The fourth gap of the optical superlattice −6 cos 6x − 12 cos 8x

An atom on the infinite line has H = −d²/dx² + V with V = −6 cos 6x − 12 cos 8x, of period π, in recoil units. Bound the gap between bands 4 and 5.

Bounds are rounded outwards (lower ones down, upper ones up). Percentages, and bounds on the gap for this V, come from the printed numbers.

V is even, so by Floquet theory gap n lies between the levels aₙ and bₙ that grow out of cos nx and sin nx. Here they are a₄ and b₄, of period π. Adding the amplitudes gives V ≥ v = −18.

a₄ is the third level among 1, cos 2x, cos 4x, …, where
V × 1 = −6 cos 6x − 12 cos 8x
V cos 2x = −3 cos 4x − 6 cos 6x − 3 cos 8x − 6 cos 10x
V cos 4x = −3 cos 2x − 6 cos 4x − 3 cos 10x − 6 cos 12x
Twice the mean of f(H − E)g, for f and g up to cos 4x, is the matrix

  [−2E, 0, 0]
  [0, 4 − E, −3]
  [0, −3, 10 − E]

At E = 11.3 its pivots in Gaussian elimination (exact in sign) are −22.6, −7.30 and −0.0671. As three are negative, min–max gives a₄ < 11.3. On the omitted waves H − E ≥ q² + v − E, where q ≥ 6 is the wave number. So the Schur complement is at least the matrix minus Σ uuᵀ/(q² + v − E), with u each wave's column of couplings. For the lower bound take E = 10.5:

omitted | u | denominator
cos 6x | (−6, −6, 0) | 36 − 18 − 10.5 = 7.5
cos 8x | (−12, −3, 0) | 64 − 18 − 10.5 = 35.5
cos 10x | (0, −6, −3) | 100 − 18 − 10.5 = 71.5
cos 12x | (0, 0, −6) | 144 − 18 − 10.5 = 115.5

The entries that change are
(1, 1): −21 − 36/7.5 − 144/35.5 ≈ −29.85634
(1, 2): 0 − 36/7.5 − 36/35.5 ≈ −5.81408
(2, 2): −6.5 − 36/7.5 − 9/35.5 − 36/71.5 ≈ −12.05702
(2, 3): −3 − 18/71.5 ≈ −3.25175
(3, 3): −0.5 − 9/71.5 − 36/115.5 ≈ −0.93756

The pivots become −29.9, −10.9 and 0.0303. As only two are negative, a₄ ≥ 10.5.

b₄ is the second level among sin 2x, sin 4x, sin 6x, …, where
V sin 2x = 3 sin 4x + 6 sin 6x − 3 sin 8x − 6 sin 10x
V sin 4x = 3 sin 2x + 6 sin 4x − 3 sin 10x − 6 sin 12x
V sin 6x = 6 sin 2x − 3 sin 12x − 6 sin 14x
Up to sin 6x the matrix is

  [4 − E, 3, 6]
  [3, 22 − E, 0]
  [6, 0, 36 − E]

At E = 22.5 its pivots are −18.5, −0.0135 and 85.5. As two are negative, b₄ < 22.5. For the lower bound take E = 21.8:

omitted | u | denominator
sin 8x | (−3, 0, 0) | 64 − 18 − 21.8 = 24.2
sin 10x | (−6, −3, 0) | 100 − 18 − 21.8 = 60.2
sin 12x | (0, −6, −3) | 144 − 18 − 21.8 = 104.2
sin 14x | (0, 0, −6) | 196 − 18 − 21.8 = 156.2

The entries that change are
(1, 1): −17.8 − 9/24.2 − 36/60.2 ≈ −18.770
(1, 2): 3 − 18/60.2 ≈ 2.701
(2, 2): 0.2 − 9/60.2 − 36/104.2 ≈ −0.295
(2, 3): 0 − 18/104.2 ≈ −0.173
(3, 3): 14.2 − 9/104.2 − 36/156.2 ≈ 13.883

The pivots become −18.8, 0.0937 and 10.7. As only one is negative, b₄ ≥ 21.8.

So 10.5 ≤ b₄ − a₄ ≤ 12. With other numbers of waves in each sector:

waves | a₄ | b₄ | uncertainty/gap | time
3 | [10.52, 11.25] | [21.86, 22.43] | 12% | 2 ms
4 | [10.79, 11.07] | [21.86, 22.43] | 7.6% | 2 ms
5 | [10.79, 11.06] | [21.91, 22.25] | 5.5% | 2 ms
6 | [10.79, 11.06] | [21.9647, 21.9663] | 2.4% | 2 ms
7 | [10.8312, 10.8329] | [21.9648, 21.9659] | 0.025% | 2 ms
8 | [10.83141, 10.83168] | [21.96483, 21.96572] | 0.010% | 2 ms
9 | [10.83141, 10.83167] | [21.96487, 21.96510] | 0.0044% | 2 ms
10 | [10.83141, 10.83157] | [21.96488861, 21.96488908] | 0.0014% | 2 ms
11 | [10.83142638, 10.83142701] | [21.96488862, 21.96488900] | 9.1×10⁻⁶% | 2 ms

The gap therefore lies in [11.13346161, 11.13346262]. Against b₄ ≈ 21.9649, the upper bound from three waves, 22.4270, is 0.4621 too high and the lower one, 21.8618, is 0.1031 too low. Using the smallest denominator throughout would leave it 1.4436 too low. Aronszajn's projection of V − v on the same waves leaves it 0.0853 too low.

Perturbatively, a₄ − b₄ is about twice the amplitude for scattering from wave number −4 to 4. Keeping only forward steps:
−4 → 4: −6
Twice that is about −12.0, which is 1.08 times the true value.

Changing one amplitude:

amplitude of cos 8x | a₄ − b₄
12 | [11.1, 11.2]
0 | 0, as the period shortens
−6 | [−5.58, −5.57]
−12 | [−11.2, −11.1]
−24 | [−22.2, −22.1]
−36 | [−32.9, −32.8]